Raising a lower bound with cutting planes, one fixed square at a time: 4 electrons in 4 orbitals of triplet cyanonitrene with its N1–C and C–N3 bonds stretched to 1.95 Å

Triplet cyanonitrene (CN₂, SMILES N#C[N], with its heavy atoms numbered from the left), with its N1–C and C–N3 bonds stretched from 1.21 to 1.95 Å. It lies along z. We keep 4 electrons in 4 localized ROHF/cc-pVDZ orbitals of the triplet, and freeze the other 16. Filled in the mean field: 1 = πy(N1–C–N3). Half filled: 2 = px(N1) − px(N3), 3 = py(N1) − py(N3). Empty: 4 = πy*(N1–C–N3).

Let a_p and b_p remove an up and a down electron from orbital p, and E_pq = a_p†a_q + b_p†b_q. Then H = Σ h_pq E_pq + ½ Σ (pq|rs) (E_pq E_rs − δ_qr E_ps) is defined by these rounded integrals, with h_pq = h_qp and (pq|rs) = (qp|rs) = (rs|pq). Any others are set to zero. That can drop small repulsion integrals, apart from their mean field, which we add to h. With that and the rounding, this H is only a model of the active space. Energies are in millihartree.
h11 = −1326, h22 = −1500, h33 = −1361, h44 = −1118, h14 = −87
(11|11) = 345, (11|22) = 336, (11|33) = 362, (11|44) = 340, (22|22) = 408, (22|33) = 374, (22|44) = 289, (33|33) = 408, (33|44) = 300, (44|44) = 484
(12|12) = 13, (13|13) = 203, (14|14) = 88, (23|23) = 17, (24|24) = 5, (34|34) = 72
(11|14) = 22, (22|14) = 57, (33|14) = 71, (44|14) = −87
(12|24) = 7, (13|34) = 119

E₀ is the lowest energy of this finite-basis H for 4 electrons with total spin 1. ⟨H⟩ is linear in the moments γ_pq = ⟨E_pq⟩ and Γ(pq|rs) = ⟨E_pq E_rs⟩ − δ_qr γ_ps, the spin-free one- and two-electron reduced density matrices (RDMs). As H is real, we can take the state to be real, with γ_pq = γ_qp and Γ(pq|rs) = Γ(rs|pq) = Γ(qp|sr). Minimizing ⟨H⟩ over all values of the moments that meet a chosen set of necessary conditions is a semidefinite program, and gives a lower bound (the variational 2-RDM method, or bootstrap).

Our operators are the excitations E_pq, the triplet excitations M_pq = √6 b_p†a_q, the singlet pairs S_pq = b_q a_p + b_p a_q, the triplet pairs T_pq = √6 a_q a_p, the hole pairs S† and T†, and c_p = √2 a_p and c†. The square roots only clear fractions. Averaging a state over all directions of its spin leaves γ and Γ unchanged, so we always do so, for trial states too. Then γ and Γ determine the averages of our operators' products, through ⟨a_p†a_q⟩ = γ_pq/2, ⟨a_p†b_r†b_s a_q⟩ = [2Γ(pq|rs) + Γ(ps|rq)]/6 and ⟨a_p†a_r†a_s a_q⟩ = [Γ(pq|rs) − Γ(ps|rq)]/6, and the same with a and b exchanged.

The N-representability conditions that we impose are:
- Sum rules, two for the number of electrons and one for the total spin: Σ γ_pp = 4, Σ_r Γ(pq|rr) = 3γ_pq and Σ Γ(pq|qp) = −4.
- The square O†O has ⟨O†O⟩ ≥ 0 for every real combination O of the operators in a chosen basis, so that their moment matrix ⟨A†B⟩ is positive semidefinite. It has a block for each type of operator, and the constant 1 counts as type E. Complete blocks give the P (S, T), Q (S†, T†) and G (E, M) conditions.

For a cubic operator O, the three-body terms cancel in the anticommutator {O†, O} = O†O + OO†, which we take as its square. So ⟨{O†, O}⟩ ≥ 0 is one more condition on the same moments (Erdahl). Cubic operators in the basis get blocks of their own, with entries ⟨{A†, B}⟩. The blocks Ec and Ma hold the products E_pq c_r (spin 1/2) and M_pq a_r (spin 3/2), and if complete they give the T2 condition. Sc and Ta hold S_pq c_r (spin 1/2) and T_pq a_r (spin 3/2), and give T1. Not all are independent, as S_pq c_r + S_qr c_p + S_rp c_q = 0.

This H is small enough to diagonalize, so we do that first. To make a trial state, we take the main kets of the exact lowest state, and optimize and round their amplitudes. This trial state, which we don't normalize, gives an upper bound. In its kets, pq creates the singlet pair a_p†b_q† + a_q†b_p†, pp creates a_p†b_p†, and a lone p creates a_p†.
ψ = 50|11 2 3⟩ − 25|34 1 2⟩ − 18|44 2 3⟩ − 9|23 1 4⟩ − 2|13 2 4⟩
Its energy is U ≈ −3742.314. The orbitals hold 1.56, 1.00, 1.00 and 0.44 electrons. By the gap we mean U minus the lower bound, and by a gain or loss a rise or fall of the lower bound. We also use E₀ to judge our progress and decide when to stop.

We start with every linear and quadratic operator in the basis. The bound is then −3752.11.

Instead of enlarging the basis, we now add cutting planes: single conditions ⟨{O†, O}⟩ ≥ 0, in which O has up to 5 terms with fixed coefficients. The most violated cut on a few operators is the lowest eigenvector of their moment matrix at the minimizer. We also try 1 − θ times that matrix plus θ times the trial state's, which favours an O that nearly annihilates ψ. The eigenvectors are scaled and rounded to integers.

If the square averages to −v at the minimizer and to s in ψ, then moving the minimizer a fraction v/(v + s) of the way to ψ satisfies the cut. So its gain has the ceiling gap × v/(v + s). At each step we search the cubic operators for small sets that give a violated cut, and shortlist up to ten by cheap estimates that use ψ. We make their cuts for θ = 0, 0.5, 0.8 and 0.95, and discard any that the minimizer satisfies. We try the rest by solving again, and keep the best. Those that we show or work through are picked afterwards: the winner, and a random sample that favours cuts from the same set. Choices are made before rounding, and ties or very near ties are broken arbitrarily. Gains, losses and computed bounds follow from the rounded gaps, so a very small gain or loss shows as zero. Moments, matrix entries, weights and other diagnostics are each rounded from unrounded values, so they can disagree in the last digits, or show as zero when small. Numbers are computed in floating point unless they are called proved. Proved bounds are rounded outwards, and the windows between them come from the printed numbers. By the minimizer we mean the optimal moments, taken near their analytic centre if they aren't unique.

Steps 1 to 5, showing only what we keep:
step | gap | θ | O | ⟨{O†, O}⟩ | in ψ | ceiling | gain
1 | 9.80 | 0 | 2 S23c4 − S24c3 | −1.2 | 0.86 | 5.7 | 2.23
2 | 7.57 | 0.5 | 4 S13c4 + S11c3 | −2.2 | 0.61 | 5.9 | 2.40
3 | 5.17 | 0 | 2 E31c4 − E31c1 | −0.31 | 0.15 | 3.5 | 0.29
4 | 4.88 | 0 | S11c4 + S33c4 | −0.24 | 0 | 4.9 | 0.65
5 | 4.23 | 0 | 3 S23c4 − S23c1 − S24c3 | −0.79 | 0.48 | 2.63 | 0.51

The dual solution is a certificate: it writes ⟨H⟩ as the bound plus nonnegative terms, such as weighted squares. A term's slack is its value in ψ, so the slacks add up to the gap and show where the bound, or ψ, falls short. In a tight certificate, an operator's square can therefore have a large weight only if the operator nearly annihilates ψ. A certificate's split into squares isn't unique, so squares that we quote in different places can come from different splits.

Step 6. The gap is 3.72. We try 15 cuts, and show 8.
Terms with most slack, taking at most one from each block: the square of S13c4 + 0.25 S11c3 with weight 43 has 1.6; the square of S12† + 0.21 S24† with weight 22 has 0.7.
The minimizer has γ22 = 1.15 (1.00 in ψ) and Γ(12|21) = −1.01 (−0.88 in ψ; coefficient 13 in ⟨H⟩, counting every term with this moment). For A = S12c4, B = S24c1 and C = S44c2,
⟨{A†, A}⟩ = 4 − 2γ11 − 2γ22 − 2γ44 + 2Γ(11|22) + Γ(11|44) + 2Γ(12|21) + Γ(22|44) = −0.115
⟨{A†, B}⟩ = −2 + γ11 + γ22 + γ44 − Γ(11|22) − Γ(12|21) + Γ(14|41) − Γ(22|44) − Γ(24|42) = 0.087, ⟨{B†, B}⟩ = 4 − 2γ11 − 2γ22 − 2γ44 + Γ(11|22) + Γ(11|44) + 2Γ(22|44) + 2Γ(24|42) = 0.125
⟨{A†, C}⟩ = 2γ14 − 2Γ(12|24) − 2Γ(14|22) − 2Γ(14|44) = 0.092, ⟨{B†, C}⟩ = 2γ14 + 2Γ(12|24) − 2Γ(14|44) = −0.704, ⟨{C†, C}⟩ = 8 − 4γ22 − 8γ44 + 4Γ(22|44) + 4Γ(44|44) = 2.50
In ψ, these entries are 0.0627; −0.1939, 0.60; 0.39, −1.20, 2.93.
θ | O | ⟨{O†, O}⟩ | in ψ | ceiling | gain
0 | 4A − 3B − C | −5.3 | 3.7 | 2.19 | 0.30
0.5 | 5A − 2B − C | −5.4 | 2.1 | 2.68 | 0.40
0.8 | 11A + B − C | −10 | 0.7 | 3.5 | 0.53
0.95 | 13A + 4B | −8.4 | 0.03 | 3.7 | 0.43
0 | 4 S12c4 − 3 S24c1 + S11c2 | −5.0 | 3.7 | 2.14 | 0.29
0.95 | S11c4 − S22c4 | −0.21 | 0 | 3.7 | 0.13
0.5 | 3 S11c4 + S33c4 | −0.81 | 0 | 3.7 | 0.23
0.5 | 5 S12c4 + S24c1 | −1.9 | 0.23 | 3.3 | 0.40
We keep the square of 11 S12c4 + S24c1 − S44c2.

Step 7. The gap is 3.19. We try 13 cuts, and show 6.
Slack in each block or other part of the certificate, leaving out any that rounds to zero: E 0.47, S 0.28, S† 0.34, cuts 2.10.
The minimizer has Γ(11|33) = 1.44 (1.56 in ψ) and Γ(11|14) = −0.19 (−0.30 in ψ; coefficient 44 in ⟨H⟩). For A = S13c4, B = S14c3 and C = S11c3,
⟨{A†, A}⟩ = 4 − 2γ11 − 2γ33 − 2γ44 + 2Γ(11|33) + Γ(11|44) + 2Γ(13|31) + Γ(33|44) = 0.263
⟨{A†, B}⟩ = −2 + γ11 + γ33 + γ44 − Γ(11|33) − Γ(11|44) − Γ(13|31) − Γ(14|41) + Γ(34|43) = 0.2687, ⟨{B†, B}⟩ = 4 − 2γ11 − 2γ33 − 2γ44 + Γ(11|33) + 2Γ(11|44) + 2Γ(14|41) + Γ(33|44) = 0.323
⟨{A†, C}⟩ = 2γ14 − 2Γ(11|14) + 2Γ(13|34) = −0.805, ⟨{B†, C}⟩ = −4γ14 + 4Γ(11|14) + 2Γ(14|33) = −0.442, ⟨{C†, C}⟩ = 8 − 8γ11 − 4γ33 + 4Γ(11|11) + 4Γ(11|33) = 2.23
In ψ, these entries are 0.207; 0.238, 0.274; −0.705, −0.81, 2.93.
θ | O | ⟨{O†, O}⟩ | in ψ | ceiling | gain
0 | 4A − 2B + C | −1.2 | 1.1 | 1.66 | 0.17
0.5 | 5A − 2B + C | −1.6 | 0.63 | 2.29 | 0.34
0.8 | 9A − 5B + C | −2.6 | 0.54 | 2.64 | 0.06
0 | 10 S13c4 + 3 S11c3 − S44c3 | −4.8 | 4.8 | 1.60 | 0.14
0.95 | 2 S11c4 − S22c4 | −0.35 | 0 | 3.2 | 0.10
0 | 4 S11c4 − 2 S22c4 + S44c1 | −1.8 | 0 | 3.2 | 0.14
We keep the square of 5 S13c4 − 2 S14c3 + S11c3. To see why S13c4 and S14c3 go together, note that S13c4|34 1 2⟩ = S14c3|34 1 2⟩ and S13c4|23 1 4⟩ = −S14c3|34 1 2⟩. In ψ, |34 1 2⟩ and |23 1 4⟩ have amplitudes −25 and −9, so they cancel in S13c4 − 0.64 S14c3. Its square averages to 0.014 in ψ, against 0.21 for S13c4 alone.

Step 8. The gap is 2.854. We try 10 cuts, and show 7.
The minimizer has γ33 = 0.96 (1.00 in ψ) and Γ(11|14) = −0.22 (−0.30 in ψ; coefficient 44 in ⟨H⟩). For A = E31c4, B = E31c1 and C = E34c4,
⟨{A†, A}⟩ = 2γ33 + Γ(11|44) + 2Γ(13|31) − Γ(33|44) = 0.1534
⟨{A†, B}⟩ = Γ(11|14) − Γ(13|34) − Γ(14|33) = 0.2907, ⟨{B†, B}⟩ = γ33 + Γ(11|11) − Γ(11|33) = 0.568
⟨{A†, C}⟩ = Γ(13|34) + Γ(14|44) = −0.2927, ⟨{B†, C}⟩ = Γ(14|14) = −0.383, ⟨{C†, C}⟩ = γ33 − Γ(33|44) + Γ(44|44) = 0.774
In ψ, these entries are 0.20736; 0.352514, 0.732; −0.352514, −0.46656, 0.732.
θ | O | ⟨{O†, O}⟩ | in ψ | ceiling | gain
0 | 5A − 2B + C | −0.33 | 0.13 | 2.05 | 0.006
0.5 | 9A − 3B + 2C | −1.0 | 0.18 | 2.42 | 0.005
0.8 | 19A − 6B + 5C | −3.7 | 0.15 | 2.74 | 0.004
0.95 | 17A − 5B + 5C | −2.1 | 0 | 2.85 | 0.002
0.8 | 40 E43c3 + 19 E13c3 − E11c4 + E33c4 − E41c4 | −0.54 | 0.77 | 1.18 | 0.000
0 | 40 E43c3 + 19 E13c3 + 3 E33c4 − 2 E11c4 | −0.89 | 3.3 | 0.61 | 0.000
0.5 | 7 S24c1 − 7 S33c2 − 4 S12c4 − 2 S11c2 + 2 S44c2 | −9.1 | 0.05 | 2.84 | 0.292
We keep the square of 7 S24c1 − 7 S33c2 − 4 S12c4 − 2 S11c2 + 2 S44c2. Note that S24c1|34 1 2⟩ = −0.5 S11c2|11 2 3⟩ and S24c1|23 1 4⟩ = −0.5 S11c2|11 2 3⟩. In ψ, |34 1 2⟩, |23 1 4⟩ and |11 2 3⟩ have amplitudes −25, −9 and 50, so they cancel in S24c1 − 0.34 S11c2. Its square averages to 0.12 in ψ, against 0.60 for S24c1 alone.

Step 9. The gap is 2.562. We try 5 cuts.
Terms with most slack: the square of S13c4 + 0.25 S11c3 with weight 29 has 1.1; the square of S23c4 − 0.33 S23c1 − 0.33 S24c3 with weight 10 has 0.5.
The minimizer has Γ(11|11) = 1.04 (1.30 in ψ). For A = S11c4 and B = S33c1,
⟨{A†, A}⟩ = 8 − 8γ11 − 4γ44 + 4Γ(11|11) + 4Γ(11|44) = −0.021
⟨{A†, B}⟩ = −4Γ(13|43) = 0.057, ⟨{B†, B}⟩ = 8 − 4γ11 − 8γ33 + 4Γ(11|33) + 4Γ(33|33) = 0.09
In ψ, these entries are 0; 0, 0.
θ | O | ⟨{O†, O}⟩ | in ψ | ceiling | gain
0 | 2A − B | −0.22 | 0 | 2.56 | 0.095
0 | 3 S11c4 − 3 S22c4 − S22c1 | −1.6 | 0 | 2.56 | 0.101
0.8 | S11c4 − S22c4 | −0.12 | 0 | 2.56 | 0.066
0.8 | 2 S22c4 − S11c4 + S33c4 | −0.43 | 0 | 2.56 | 0.081
0.8 | 4 S22c4 − 3 S11c4 − S44c1 | −2.0 | 0 | 2.56 | 0.077
We keep the square of 3 S11c4 − 3 S22c4 − S22c1.

Step 10. The gap is 2.461. We try 8 cuts, and show 4.
The minimizer has Γ(11|11) = 1.05 (1.30 in ψ). For A = S11c4 and B = S33c1,
⟨{A†, A}⟩ = 8 − 8γ11 − 4γ44 + 4Γ(11|11) + 4Γ(11|44) = −0.016
⟨{A†, B}⟩ = −4Γ(13|43) = 0.076, ⟨{B†, B}⟩ = 8 − 4γ11 − 8γ33 + 4Γ(11|33) + 4Γ(33|33) = 0.14
In ψ, these entries are 0; 0, 0.
θ | O | ⟨{O†, O}⟩ | in ψ | ceiling | gain
0 | 2A − B | −0.23 | 0 | 2.46 | 0.114
0.8 | 7 S24c1 − 4 S12c4 − 2 S11c2 + 2 S44c2 | −7.0 | 0.05 | 2.44 | 0.076
0.8 | 4 S24c1 − S11c2 + S44c2 | −1.2 | 0 | 2.46 | 0.064
0 | 2 S33c4 + S22c4 | −0.47 | 0 | 2.46 | 0.080
We keep the square of 2 S11c4 − S33c1.

Step 11. The gap is 2.347. We try 13 cuts, and show 6.
Slack by part: E 0.24, S 0.13, S† 0.22, cuts 1.76.
The minimizer has Γ(11|33) = 1.48 (1.56 in ψ) and Γ(33|44) = 0.32 (0.44 in ψ). For A = S13c4, B = S11c3 and C = S14c3,
⟨{A†, A}⟩ = 4 − 2γ11 − 2γ33 − 2γ44 + 2Γ(11|33) + Γ(11|44) + 2Γ(13|31) + Γ(33|44) = 0.1517
⟨{A†, B}⟩ = 2γ14 − 2Γ(11|14) + 2Γ(13|34) = −0.6032, ⟨{B†, B}⟩ = 8 − 8γ11 − 4γ33 + 4Γ(11|11) + 4Γ(11|33) = 2.40
⟨{A†, C}⟩ = −2 + γ11 + γ33 + γ44 − Γ(11|33) − Γ(11|44) − Γ(13|31) − Γ(14|41) + Γ(34|43) = 0.215, ⟨{B†, C}⟩ = −4γ14 + 4Γ(11|14) + 2Γ(14|33) = −0.636, ⟨{C†, C}⟩ = 4 − 2γ11 − 2γ33 − 2γ44 + Γ(11|33) + 2Γ(11|44) + 2Γ(14|41) + Γ(33|44) = 0.399
In ψ, these entries are 0.207; −0.705, 2.93; 0.238, −0.81, 0.274.
θ | O | ⟨{O†, O}⟩ | in ψ | ceiling | gain
0 | 5A + B − C | −0.32 | 0.57 | 0.84 | 0.362
0.5 | 6A − 2C + B | −0.40 | 0.55 | 0.99 | 0.121
0.5 | 7 S24c1 − 4 S12c4 − 2 S11c2 + 2 S44c2 | −8.3 | 0.05 | 2.33 | 0.079
0.8 | 4 S24c1 − S11c2 + S44c2 | −1.5 | 0 | 2.35 | 0.081
0.5 | 13 S13c4 − 5 S14c3 + 2 S11c3 − S22c3 | −2.6 | 2.2 | 1.27 | 0.058
0.5 | 17 S13c4 + 3 S11c3 − 2 S44c3 | −2.2 | 0.53 | 1.89 | 0.025
We keep the square of 5 S13c4 + S11c3 − S14c3.

Step 12. The gap is 1.985. We try 11 cuts, and show 6.
The minimizer has γ22 = 1.22 (1.00 in ψ) and Γ(22|44) = 0.32 (0.44 in ψ). For A = S24c1, B = S12c4, C = S11c2 and D = S44c2,
⟨{A†, A}⟩ = 4 − 2γ11 − 2γ22 − 2γ44 + Γ(11|22) + Γ(11|44) + 2Γ(22|44) + 2Γ(24|42) = 0.257
⟨{A†, B}⟩ = −2 + γ11 + γ22 + γ44 − Γ(11|22) − Γ(12|21) + Γ(14|41) − Γ(22|44) − Γ(24|42) = −0.032, ⟨{B†, B}⟩ = 4 − 2γ11 − 2γ22 − 2γ44 + 2Γ(11|22) + Γ(11|44) + 2Γ(12|21) + Γ(22|44) = 0.01
⟨{A†, C}⟩ = 2γ14 − 2Γ(11|14) − 2Γ(12|24) − 2Γ(14|22) = 0.80, ⟨{B†, C}⟩ = 2γ14 − 2Γ(11|14) + 2Γ(12|24) = −0.20, ⟨{C†, C}⟩ = 8 − 8γ11 − 4γ22 + 4Γ(11|11) + 4Γ(11|22) = 2.22
⟨{A†, D}⟩ = 2γ14 + 2Γ(12|24) − 2Γ(14|44) = −0.79, ⟨{B†, D}⟩ = 2γ14 − 2Γ(12|24) − 2Γ(14|22) − 2Γ(14|44) = 0.21, ⟨{C†, D}⟩ = 4Γ(14|14) = −1.48, ⟨{D†, D}⟩ = 8 − 4γ22 − 8γ44 + 4Γ(22|44) + 4Γ(44|44) = 2.29
In ψ, these entries are 0.5993; −0.1939, 0.063; 1.1985, −0.388, 2.928; −1.1985, 0.388, −1.866, 2.928.
θ | O | ⟨{O†, O}⟩ | in ψ | ceiling | gain
0 | 4A − 2B − C + D | −2.2 | 0.25 | 1.78 | 0.026
0.8 | 7A − 4B − 2C + 2D | −6.7 | 0.05 | 1.97 | 0.028
0.95 | 10A − 6B − 3C + 3D | −13 | <0.1 | 1.99 | 0.028
0 | 6 S22c4 + 4 S33c4 + S22c1 | −2.7 | 0 | 1.99 | 0.022
0 | 2 S22c4 + S33c4 | −0.21 | 0 | 1.99 | 0.016
0.95 | 7 S22c4 + 5 S33c4 − S44c1 | −3.8 | 0 | 1.99 | 0.019
We keep the square of 7 S24c1 − 4 S12c4 − 2 S11c2 + 2 S44c2.

Step 13. The gap is 1.957. We try 6 cuts, and show 4.
The minimizer has Γ(11|11) = 1.01 (1.30 in ψ). For A = S11c4, B = S33c4, C = S22c4 and D = S33c1,
⟨{A†, A}⟩ = 8 − 8γ11 − 4γ44 + 4Γ(11|11) + 4Γ(11|44) = −0.006
⟨{A†, B}⟩ = 4Γ(13|13) = −0.063, ⟨{B†, B}⟩ = 8 − 8γ33 − 4γ44 + 4Γ(33|33) + 4Γ(33|44) = 0.13
⟨{A†, C}⟩ = 4Γ(12|12) = 0.004, ⟨{B†, C}⟩ = 4Γ(23|23) = −0.06, ⟨{C†, C}⟩ = 8 − 8γ22 − 4γ44 + 4Γ(22|22) + 4Γ(22|44) = 0.03
⟨{A†, D}⟩ = −4Γ(13|43) = 0.013, ⟨{B†, D}⟩ = −4γ14 + 4Γ(14|33) = 0.056, ⟨{C†, D}⟩ = 0, ⟨{D†, D}⟩ = 8 − 4γ11 − 8γ33 + 4Γ(11|33) + 4Γ(33|33) = 0.07
In ψ, these entries are 0; 0, 0; 0, 0, 0; 0, 0, 0, 0.
θ | O | ⟨{O†, O}⟩ | in ψ | ceiling | gain
0 | 3A + 2B + C − D | −0.71 | 0 | 1.96 | 0.146
0.95 | 2 S11c4 + S22c4 + S33c4 | −0.23 | 0 | 1.96 | 0.111
0.95 | 2 S11c4 − S33c1 + S33c4 | −0.23 | 0 | 1.96 | 0.142
0 | 4 S23c4 − S13c2 | −0.32 | 0.34 | 0.95 | 0.084
We keep the square of 3 S11c4 + 2 S33c4 + S22c4 − S33c1.

Step 14. The gap is 1.811. We try 15 cuts, and show 6.
Terms with most slack: the square of S13c4 + 0.2 S11c3 − 0.2 S14c3 with weight 33 has 0.76; the square of S23c4 − 0.33 S23c1 − 0.33 S24c3 with weight 10 has 0.51.
The minimizer has γ22 = 1.17 (1.00 in ψ). For A = S23c4 and B = S12c3,
⟨{A†, A}⟩ = 4 − 2γ22 − 2γ33 − 2γ44 + 2Γ(22|33) + Γ(22|44) + 2Γ(23|32) + Γ(33|44) = −0.0141
⟨{A†, B}⟩ = γ14 − Γ(12|24) + Γ(13|34) − Γ(14|22) = −0.122, ⟨{B†, B}⟩ = 4 − 2γ11 − 2γ22 − 2γ33 + 2Γ(11|22) + Γ(11|33) + 2Γ(12|21) + Γ(22|33) = 0.847
In ψ, these entries are 0.042; −0.159, 0.795.
θ | O | ⟨{O†, O}⟩ | in ψ | ceiling | gain
0 | 6A + B | −1.1 | 0.40 | 1.33 | 0.082
0.5 | 5A + B | −0.73 | 0.26 | 1.34 | 0.094
0.8 | 9 S13c4 − 2 S14c3 + S11c3 − S22c3 − S44c3 | −2.0 | <0.01 | 1.81 | 0.292
0.95 | 27 S13c4 + 4 S11c3 − 4 S44c3 − 3 S22c3 | −10 | <0.1 | 1.81 | 0.096
0.5 | 5 S23c4 − S13c2 | −0.81 | 0.40 | 1.21 | 0.090
0.5 | 7 S23c4 − S24c3 | −1.7 | 1.2 | 1.06 | 0.069
We keep the square of 9 S13c4 − 2 S14c3 + S11c3 − S22c3 − S44c3.

Step 15. The gap is 1.519. We try 11 cuts, and show 5.
The minimizer has γ22 = 1.17 (1.00 in ψ). For A = S23c4 and B = S13c2,
⟨{A†, A}⟩ = 4 − 2γ22 − 2γ33 − 2γ44 + 2Γ(22|33) + Γ(22|44) + 2Γ(23|32) + Γ(33|44) = −0.037
⟨{A†, B}⟩ = γ14 + Γ(12|24) − Γ(13|34) − Γ(14|33) = 0.11, ⟨{B†, B}⟩ = 4 − 2γ11 − 2γ22 − 2γ33 + Γ(11|22) + 2Γ(11|33) + 2Γ(13|31) + Γ(22|33) = 0.75
In ψ, these entries are 0.042; 0.1586, 0.94.
θ | O | ⟨{O†, O}⟩ | in ψ | ceiling | gain
0 | 6A − B | −1.9 | 0.55 | 1.18 | 0.171
0.5 | 5A − B | −1.3 | 0.40 | 1.16 | 0.198
0 | 6 S23c4 − S24c3 | −1.9 | 0.94 | 1.02 | 0.168
0 | 9 S23c4 + S34c2 | −3.6 | 1.5 | 1.07 | 0.138
0.95 | 8 S24c3 + 7 S34c2 | −2.7 | 1.2 | 1.05 | 0.151
We keep the square of 5 S23c4 − S13c2. Note that S23c4|34 1 2⟩ = −S13c2|11 2 3⟩ and S23c4|23 1 4⟩ = 2 S13c2|11 2 3⟩. In ψ, |34 1 2⟩, |23 1 4⟩ and |11 2 3⟩ have amplitudes −25, −9 and 50, so they cancel in S23c4 − 0.14 S13c2. Its square averages to 0.016 in ψ, against 0.042 for S23c4 alone.

Step 16. The gap is 1.321. We try 9 cuts, and show 3.
Slack by part: E 0.35, S 0.18, S† 0.05, cuts 0.74.
The minimizer has γ22 = 1.29 (1.00 in ψ). For A = S23c4 and B = S13c2,
⟨{A†, A}⟩ = 4 − 2γ22 − 2γ33 − 2γ44 + 2Γ(22|33) + Γ(22|44) + 2Γ(23|32) + Γ(33|44) = 0.0532
⟨{A†, B}⟩ = γ14 + Γ(12|24) − Γ(13|34) − Γ(14|33) = 0.205, ⟨{B†, B}⟩ = 4 − 2γ11 − 2γ22 − 2γ33 + Γ(11|22) + 2Γ(11|33) + 2Γ(13|31) + Γ(22|33) = 0.72
In ψ, these entries are 0.042; 0.159, 0.94.
θ | O | ⟨{O†, O}⟩ | in ψ | ceiling | gain
0 | 7A − 2B | −0.25 | 1.4 | 0.200 | 0.029
0.95 | 2 S22c4 − S11c4 | −0.18 | 0 | 1.32 | 0.004
0.5 | 2 S22c4 − S33c4 | −0.33 | 0 | 1.32 | 0.003
We keep the square of 7 S23c4 − 2 S13c2.

Steps 17 to 21, showing only what we keep:
step | gap | θ | O | ⟨{O†, O}⟩ | in ψ | ceiling | gain
17 | 1.292 | 0.5 | 10 S13c4 + 2 S11c3 − S14c3 − S44c3 | −2.3 | 0.91 | 0.93 | 0.187
18 | 1.105 | 0.5 | 12 S13c4 + 2 S11c3 − 2 S14c3 − S22c3 − S44c3 | −1.4 | 0.58 | 0.78 | 0.220
19 | 0.885 | 0 | 13 S13c4 + 2 S11c3 − 2 S14c3 − S44c3 | −1.2 | 0.58 | 0.60 | 0.035
20 | 0.850 | 0 | 8 S23c4 + S12c3 − S13c2 | −0.28 | 1.0 | 0.186 | 0.022
21 | 0.828 | 0 | 9 S14c2 + 5 S33c2 + 2 S11c2 − S44c2 | −2.2 | 0.54 | 0.66 | 0.062

With 21 cuts, the bound is −3743.080 and the gap is 0.766. We stop here, because our limited search finds no candidate that gains much, though a wider one might. These are the cuts' weights in the final certificate, and what each is now worth:
step | gain when added | weight now | loss if removed now
1 | 2.23 | 0 | 0.000
2 | 2.40 | 0 | 0.000
3 | 0.29 | 0 | 0.000
4 | 0.65 | 3.4 | 0.307
5 | 0.51 | 0.072 | 0.008
6 | 0.53 | 0.061 | 0.619
7 | 0.34 | 0 | 0.000
8 | 0.292 | 0 | 0.000
9 | 0.101 | 0.14 | 0.101
10 | 0.114 | 0 | 0.000
11 | 0.362 | 0 | 0.000
12 | 0.028 | 0.10 | 0.962
13 | 0.146 | 1.0 | 0.643
14 | 0.292 | 0 | 0.000
15 | 0.198 | 0 | 0.000
16 | 0.029 | 0 | 0.000
17 | 0.187 | 0 | 0.000
18 | 0.220 | 0.16 | 0.139
19 | 0.035 | 0.078 | 0.060
20 | 0.022 | 0.20 | 0.058
21 | 0.062 | 0.14 | 0.062
Putting the cuts' terms into the basis instead (23 more operators), so that the solver can choose the coefficients, leaves a gap of 0.297.

Completing every cubic block would leave a gap of 0.290.

The sum-of-squares certificate for the conditions that we chose, rounded to rational numbers and verified in exact arithmetic, proves E₀ ≥ −3743.081.

With the trial state, we have proved −3743.081 ≤ E₀ ≤ −3742.313, a window of 0.768. Our earlier diagonalization gave E₀ ≈ −3742.354, so the lower bound is off by 0.727 and the upper by 0.041.